The order of the levels of a one-electron model of Mg²⁺

In the continuum in three dimensions, H = −½∇² + V(r) in atomic units, with V(r) = −(3 + 9/(1 + 2.3(e^(1.4r) − 1)))/r. The parameters are round model values. A level's label starts with its number of radial nodes plus ℓ + 1. In what order do the bound levels come, as 10 spin-½ particles fill them, and how short a proof does each step have?

Bounds are rounded outwards (lower ones down, upper ones up), and each staircase's heights away from the curve that it bounds, sometimes with an extra margin. Gaps between levels come from the printed numbers.

At a fixed energy ε, w = √r times the radial function obeys w″ = Qw in the variable ln r, with Q = (ℓ + ½)² + 2r²(V − ε). By Sturm's theorem its zeros count the sector's levels below ε, and raising Q can only remove zeros. So a staircase above Q can prove that one level is below ε, and a staircase below Q that the next is above. The table lists consecutive levels from a validated integration, with the running number of states. It then gives the gap to the next level, between the middles of their intervals and relative to the lower one's binding energy, a separating ε, and the fewest steps found for the two staircases, with at most 60 each and round radii.

level | E between | states | gap | ε | steps
1s | −49.73 and −49.72 | 2 | 89% | −19 | 5 + 4
2s | −5.401 and −5.400 | 4 | 20% | −4.6 | 36 + 35
2p | −4.302 and −4.301 | 10 | 72% | −2.1 | 5 + 9
3s | −1.191 and −1.190 | 12 | 21% | −1.02 | 32 + 35
3p | −0.9457 and −0.9456 | 18 | 35% | −0.71 | 11 + 5
3d | −0.6150 and −0.6149 | 28 | 18% | −0.58 | 20 + 26
4s | −0.5019 and −0.5018 | 30 | 15% | −0.45 | 42 + 50
4p | −0.4283 and −0.4282 | 36 | 24% | −0.36 | 17 + 13
4d | −0.3262 and −0.3261 | 46 | – | – | –
In this model the 10 particles close the 2p shell, at least 3.11 below 3s.

Three of these pairs of staircases are written out below. On a step of height ±k², let a be k times its length in ln r. Then y = w′/w becomes k(y + k tanh a)/(k + y tanh a) for +k², and k(y − k tan a)/(k + y tan a) for −k². A finite first step starts w at y = k, and the last step adds a zero if it's entered with y < −k. A wall is an infinitely high step, which starts w at zero or ends the count. Each row gives the radius where a step ends, its height (proved in interval arithmetic), a, the new y and the zeros so far. The proof itself uses unrounded a and y.

For 2p < −2.1, Q = 2.25 − 6r + 4.2r² − 18r/(2.3e^(1.4r) − 1.3), and a staircase above Q must give at least one zero:
r | height | a | y | zeros
0.165 | 2.26 | – | 1.503 | 0
0.33 | −0.48 | 0.4802 | 0.5363 | 0
1 | −1.79 | 1.483 | −2.642 | 0
1.85 | 4.4 | 1.290 | 10.21 | 1
∞ | wall | – | – | 1

For 3s > −2.1, Q = 0.25 − 6r + 4.2r² − 180r/(23e^(1.4r) − 13), and a staircase below Q must give at most two zeros:
r | height | a | y | zeros
0.0072 | 0.08 | – | 0.2828 | 0
0.0205 | −0.22 | 0.4908 | 0.02435 | 0
0.04 | −0.62 | 0.5263 | −0.4255 | 0
0.076 | −1.27 | 0.7233 | −2.131 | 0
0.27 | −3.43 | 2.348 | −0.1141 | 1
1.2 | −4.53 | 3.175 | −0.1852 | 2
1.6 | −2.86 | 0.4865 | −1.146 | 2
2.2 | −0.02 | 0.04504 | −1.815 | 2
∞ | 6.56 | – | k ≈ 2.561 | 2

For 3p < −0.71, Q = 2.25 − 6r + 1.42r² − 180r/(23e^(1.4r) − 13), and a staircase above Q must give at least two zeros:
r | height | a | y | zeros
0.093 | 2.26 | – | 1.503 | 0
0.165 | 0.44 | 0.3803 | 0.9569 | 0
0.235 | −0.56 | 0.2646 | 0.5600 | 0
0.33 | −1.31 | 0.3886 | 0.07620 | 0
0.44 | −2.1 | 0.4169 | −0.5527 | 0
1.1 | −2.79 | 1.531 | 5.825 | 1
2.35 | −4.7 | 1.646 | −0.9974 | 1
3 | −3.32 | 0.4449 | −2.525 | 1
3.9 | 0.32 | 0.1484 | −7.136 | 1
6.2 | 19.63 | 2.054 | 5.101 | 2
∞ | wall | – | – | 2

For 3d > −0.71, Q = 6.25 − 6r + 1.42r² − 180r/(23e^(1.4r) − 13), and a staircase below Q must give no zeros:
r | height | a | y | zeros
0.5 | 0.9 | – | 0.9487 | 0
0.9 | −0.38 | 0.3623 | 0.4516 | 0
3.1 | −1.15 | 1.326 | −1.431 | 0
4.4 | 0.97 | 0.3449 | −2.133 | 0
∞ | 7.26 | – | k ≈ 2.694 | 0

For 4p < −0.36, Q = 2.25 − 6r + 0.72r² − 18r/(2.3e^(1.4r) − 1.3), and a staircase above Q must give at least three zeros:
r | height | a | y | zeros
0.09 | 2.3 | – | 1.517 | 0
0.16 | 0.5 | 0.4068 | 0.9792 | 0
0.215 | −0.5 | 0.2089 | 0.6410 | 0
0.285 | −1.1 | 0.2956 | 0.2712 | 0
0.39 | −1.8 | 0.4208 | −0.3020 | 0
0.49 | −2.6 | 0.3681 | −0.9957 | 0
1.05 | −3.2 | 1.363 | 5.774 | 1
1.4 | −5.4 | 0.6685 | 1.329 | 1
1.8 | −6.4 | 0.6358 | −0.3874 | 1
3.3 | −7.4 | 1.649 | 12.19 | 2
4.9 | −9.9 | 1.244 | 0.2345 | 2
5.8 | −8.3 | 0.4858 | −1.234 | 2
6.7 | −5.6 | 0.3414 | −2.546 | 2
7.7 | −1.2 | 0.1524 | −4.220 | 2
9.2 | 8 | 0.5034 | −9.481 | 2
13 | 46 | 2.345 | 7.577 | 3
∞ | wall | – | – | 3

For 4d > −0.36, Q = 6.25 − 6r + 0.72r² − 180r/(23e^(1.4r) − 13), and a staircase below Q must give at most one zero:
r | height | a | y | zeros
0.39 | 1.39 | – | 1.179 | 0
0.58 | 0.32 | 0.2245 | 0.8929 | 0
0.78 | −0.52 | 0.2136 | 0.5805 | 0
0.97 | −1.18 | 0.2368 | 0.2820 | 0
1.2 | −1.87 | 0.2910 | −0.1201 | 0
1.45 | −2.55 | 0.3022 | −0.6327 | 0
1.75 | −3.29 | 0.3411 | −1.457 | 0
2.2 | −4.28 | 0.4734 | −3.938 | 0
5.6 | −6.36 | 2.356 | −0.5528 | 1
6.5 | −4.79 | 0.3262 | −1.414 | 1
7.6 | −2.34 | 0.2392 | −2.307 | 1
9.3 | 2.23 | 0.3015 | −3.412 | 1
∞ | 12.72 | – | k ≈ 3.567 | 1